Nucleation of superconductivity at a surface in a uniform magnetic field

The linearized Ginzburg–Landau operator H = −∂²/∂x² + (−i∂/∂y − A(x))² acts in the continuum half-plane, with ∂ψ/∂x = 0.25ψ at x = 0. The field B = A′ is 1 for x > 0, and A(0) = 0. Enclose E, the bottom of the spectrum.

Bounds are rounded outwards (lower ones down, upper ones up), and the least values of G and the parabolas' minima are rounded down. Gaps come from the printed numbers.

Here A = x. For ψ = e^(iky)f(x), the potential for f is (A − k)², with lowest level E(k).

From above, take f = 9 − x² on 0 < x < 3, and 0 elsewhere.
x | ∫f² | ∫f′² | ∫Af² | ∫A²f²
0 to 3 | 648/5 | 36 | 243/2 | 5832/35
The best k is ⟨A⟩ ≈ 0.9375, with energy 0.2778 + 1.2857 − 0.8789 + 0.1563 (the last from the boundary), so E ≤ 0.841.

At k = 0.9, for any continuous F, expanding ∫(f′ + Ff)² ≥ 0 bounds E(k) by the least of G = F′ − F² + (A − 0.9)².
x | F | G | least
0 to 0.25 | −0.25 + 0.28x | 1.0275 − 1.66x + 0.9216x² | 0.670
0.25 to 0.5 | −0.31 + 0.52x | 1.2339 − 1.4776x + 0.7296x² | 0.677
0.5 to 0.75 | −0.39 + 0.68x | 1.3379 − 1.2696x + 0.5376x² | 0.688
0.75 to 1 | −0.45 + 0.76x | 1.3675 − 1.116x + 0.4224x² | 0.673
1 to 1.25 | −0.49 + 0.8x | 1.3699 − 1.016x + 0.36x² | 0.662
1.25 to 1.5 | −0.54 + 0.84x | 1.3584 − 0.8928x + 0.2944x² | 0.681
1.5 to 1.75 | −0.54 + 0.84x | 1.3584 − 0.8928x + 0.2944x² | 0.681
1.75 to 2 | −0.54 + 0.84x | 1.3584 − 0.8928x + 0.2944x² | 0.697
above 2 | −0.66 + 0.9x | 1.2744 − 0.612x + 0.19x² | 0.810
The boundary term has the right sign, as F(0) = −0.25 ≥ −0.25, so E(0.9) ≥ 0.662, against an uncertified estimate of 0.750.

Outside −2.5 ≤ k ≤ 2.5, |A − k| ≥ 2.5 at x = 0. Any zero of A − k then has 2.5 magnetic lengths of uniform field on each side. Cut out with Neumann ends, that oscillator starts above 0.98|B|, and the potential is higher everywhere else, so E(k) ≥ 0.98. In between, E(k) − k² is a minimum of functions linear in k, so it's concave and lies above its chords. Fine step potentials bound E(k) at each node:
k | E(k) ≥ | parabola below E back to the last node (rounded) | its minimum
−2.5 | 9.883 | – | –
0.3 | 0.960 | k² − 0.9868k + 1.1660 | 0.960 at 0.3
0.8 | 0.754 | k² − 1.5120k + 1.3236 | 0.752 at 0.76
0.9 | 0.749 | k² − 1.7500k + 1.5140 | 0.748 at 0.88
1 | 0.753 | k² − 1.8600k + 1.6130 | 0.748 at 0.93
1.2 | 0.784 | k² − 2.0450k + 1.7980 | 0.752 at 1.02
1.7 | 0.910 | k² − 2.6480k + 2.5216 | 0.768 at 1.32
2.5 | 0.995 | k² − 4.0938k + 4.9794 | 0.789 at 2.05
The weakest stretch, 0.9 to 1, gives E ≥ 0.748.

Finite elements at k = 0.901 give E ≤ 0.749601. Adding nodes where the bound is weakest, with each E(k) bounded to five places:
nodes | weakest k | lower | gap/max abs(B) | seconds
2 | 0.89 | −1.7 | 2.4 | 0.4
4 | 0.55 | 0.55 | 0.20 | 0.7
7 | 0.90 | 0.7442 | 0.0054 | 1
11 | 0.90 | 0.749517 | 8.4e-5 | 2
With 11 nodes, the parabolas stay above the unrounded upper bound outside [0.88, 0.93], so any minimizing k lies there.

At k = 0.901, ⟨x⟩ ≈ 0.90, ⟨(A − k)²⟩ ≈ 0.342 and E″ ≈ 0.94 (uncertified). The band dips at least 0.250 below the bulk Landau level 1. The commutator bound H ≥ B ≥ 1 is false here, as it omits a boundary term.